The ground-state spin of Fe₆Mn₆ as a closed ladder of 6 rungs with crossed diagonals

Sites 1, 3, 5, 8, 10, 12 are Fe³⁺ (s = 5/2); sites 2, 4, 6, 7, 9, 11 are Mn²⁺ (s = 5/2). H = Σ J Sᵢ·Sⱼ over 30 bonds (model values, cm⁻¹):
J = 30 on 1–8, 1–12, 3–8, 3–10, 5–10, 5–12
J = 20 on 1–2, 1–6, 2–3, 3–4, 4–5, 5–6, 7–8, 7–12, 8–9, 9–10, 10–11, 11–12
J = 10 on 1–7, 2–8, 3–9, 4–10, 5–11, 6–12
J = 2 on 2–7, 2–9, 4–9, 4–11, 6–7, 6–11
Without diagonalizing, which total spin from 0 to 30 has the least energy E(S)? M is the total Sᶻ.

Bounds, including those in the coupled state's steps, are rounded outwards (lower ones down, upper ones up) unless marked “about”. Differences and the percentage come from the printed bounds.

Lieb–Mattis fails on the loop 1–2–7–1, with its 3 antiferromagnetic bonds. A best collinear state turns 2, 4, 6, 8, 10, 12 down and frustrates 1–7, 2–8, 3–9, 4–10, 5–11, 6–12, for an energy −3075 + 2×375 = −2325 and |M| = 0.

S(A) sums the spins on the sites A, and a ⊗ b → c gives the sizes of two spins and of their sum. In a coupled state Sᵢ acts as gᵢS(A) (projection theorem), with g = 1 at first. Joining A to B adds the energy K times the product S(A)·S(B), where K = Σ J gᵢgⱼ over the bonds between them:
  Align S(1,5,7,11) to 10: g = 1/4, inner bonds 2×10×6.25 = 125.
  Align S(2,4,8,10) to 10: g = 1/4, inner bonds 2×10×6.25 = 125.
  S(1,5,7,11) with S₁₂, 10 ⊗ 5/2 → 15/2: product (63.75 − 110 − 8.75)/2 = −27.5, K = 2×30×(1/4) + 2×20×(1/4) = 25, energy −687.5; g scales by (110 − 27.5)/63.75 = 22/17 and −5/17.
  S(1,5,7,11,12) with S₉, 15/2 ⊗ 5/2 → 10: product (110 − 63.75 − 8.75)/2 = 18.75, K = 0, energy 0; g scales by (63.75 + 18.75)/110 = 3/4 and 1/4.
  S(1,5,7,9,11,12) with S₆, 10 ⊗ 5/2 → 15/2: product (63.75 − 110 − 8.75)/2 = −27.5, K = 2×20×(33/136) + 2×2×(33/136) + 10×(−15/68) = 144/17, energy −3960/17; g scales by (110 − 27.5)/63.75 = 22/17 and −5/17.
  S(1,5,6,7,9,11,12) with S₃, 15/2 ⊗ 5/2 → 10: product (110 − 63.75 − 8.75)/2 = 18.75, K = 10×(11/34) = 55/17, energy 4125/68; g scales by (63.75 + 18.75)/110 = 3/4 and 1/4.
  S(1,3,5,6,7,9,11,12) with S(2,4,8,10), 10 ⊗ 10 → 0: product (0 − 110 − 110)/2 = −110, K > 17.397491, energy < −1913.724.
So min E ≤ 2×125 − 687.5 − 3960/17 + 4125/68 − 1913.724 < −2523.5, with S = 0. A matrix-product state certifies E(0) ≤ −2563.9. Any sector with a lower bound above that is out.

Split H − 121M into solvable pieces and their symmetry images, whose minima add up to a lower bound. M′ is a piece's own M:
  11 S₁·S(2,6) − 39M′ is least at 5/2 ⊗ 5 → 7/2: 11×(−11.5) − 39×(7/2) = −263; likewise S₃·S(2,4), S₅·S(4,6), S₈·S(7,9), S₁₀·S(9,11) and S₁₂·S(7,11)
  7 S₁·S(8,12) is least at 5/2 ⊗ 5 → 5/2: 7×(−15) = −105; likewise S₃·S(8,10), S₅·S(10,12), S₈·S(1,3), S₁₀·S(3,5) and S₁₂·S(1,5)
  1.5 S(1,2,8)² − 7.5M′ is least at spin 3/2: 1.5×3.75 − 7.5×(3/2) = −5.625 [12 images]
  S(1,2,7,8)² − 8M′ is least at spin 3: 12 − 8×3 = −12 [6 images]
  4 S(1,3)·S(2,8) − 12M′ is least at 5 ⊗ 5 → 2: 4×(−27) − 12×2 = −132 [6 images]
Bonds in several pieces get their full J: 11 + 4 + 3 + 2 = 20 on 1–2; 2×3 + 2×2 = 10 on 1–7; 2×7 + 2×4 + 2×3 + 2 = 30 on 1–8 (and bonds equivalent by symmetry). The pieces' fields total 39 + 3×12 + 2×8 + 4×7.5 = 121 on 1, 3, 5, 8, 10, 12; 2×39 + 12 + 2×8 + 2×7.5 = 121 on 2, 4, 6, 7, 9, 11. Subtract the squares' s(s+1) terms, 682.5. The sum is −6×263 − 6×105 − 12×5.625 − 6×12 − 6×132 − 682.5 = −3822, so at M = S, E(S) ≥ −3822 + 121S. That reaches −2563.9 at S ≈ 10.40, and excludes S ≥ 11.

A moment bound minimizes ⟨H⟩ requiring only ⟨O†O⟩ ≥ 0 for spin polynomials O of a given degree (at degree 3, scalars and vectors on connected sites), and that S² acts as S(S+1) in the moments used. Optimality adds two facts about a sector's lowest state: ⟨[H, Sᵢ·Sⱼ×Sₖ]⟩ = 0, and ⟨[O, [H, O]]⟩ ≥ 0 for O = Σ c Sᵢ·Sⱼ. Certified bounds on E(S) (costs are for S = 0), with a dash where one wasn't run:
S | multiplets | degree 1 (10 moments, <0.1 s) ≥ | degree 2 (232, 0.2 s) ≥ | + optimality (232, 0.3 s) ≥ | + degree 3 (2388, 9 s) ≥ | trial ≤
0 | 1,949,156 | −3255.1 | −2565.7 | −2565.2 | −2564.1 | −2563.9
1 | 5,696,691 | −3249.0 | −2560.2 | −2559.7 | −2558.2 | −2558.0
2 | 9,010,561 | −3236.8 | −2548.8 | – | – | –
3 | 1.2×10⁷ | −3218.2 | −2531.4 | – | – | –
4 | 1.3×10⁷ | −3193.1 | −2507.7 | – | – | –
5 | 1.4×10⁷ | −3161.2 | −2477.3 | – | – | –
6 | 1.5×10⁷ | −3121.9 | −2439.3 | – | – | –
7 | 1.4×10⁷ | −3074.7 | −2392.9 | – | – | –
8 | 1.3×10⁷ | −3019.1 | −2337.2 | – | – | –
9 | 1.1×10⁷ | −2954.2 | −2271.1 | – | – | –
10 | 9,383,451 | −2879.2 | −2193.2 | – | – | –
The spins not listed are already excluded.

Degree 1 removes none; degree 2 removes S = 1 to 10. E(0) is enclosed to 0.2 cm⁻¹ (0.0078% of 2563.9). So the ground state has S = 0, as the collinear state suggests. The lowest level of another spin lies between −2558.2 + 2563.9 = 5.7 and −2558 + 2564.1 = 6.1 cm⁻¹ higher. In H − hM, no higher spin crosses before h = 5.7 cm⁻¹, about 6.1 T at g = 2 (0.9337 cm⁻¹ per tesla).

Uncertified, symmetrized ⟨Sᵢ·Sⱼ⟩ at S = 0 in the last relaxation (trial state in brackets), for one bond of each symmetry class: −6.88 (−6.88) on 1–2, 6.19 (6.19) on 1–7, −6.70 (−6.70) on 1–8, −6.50 (−6.50) on 2–7.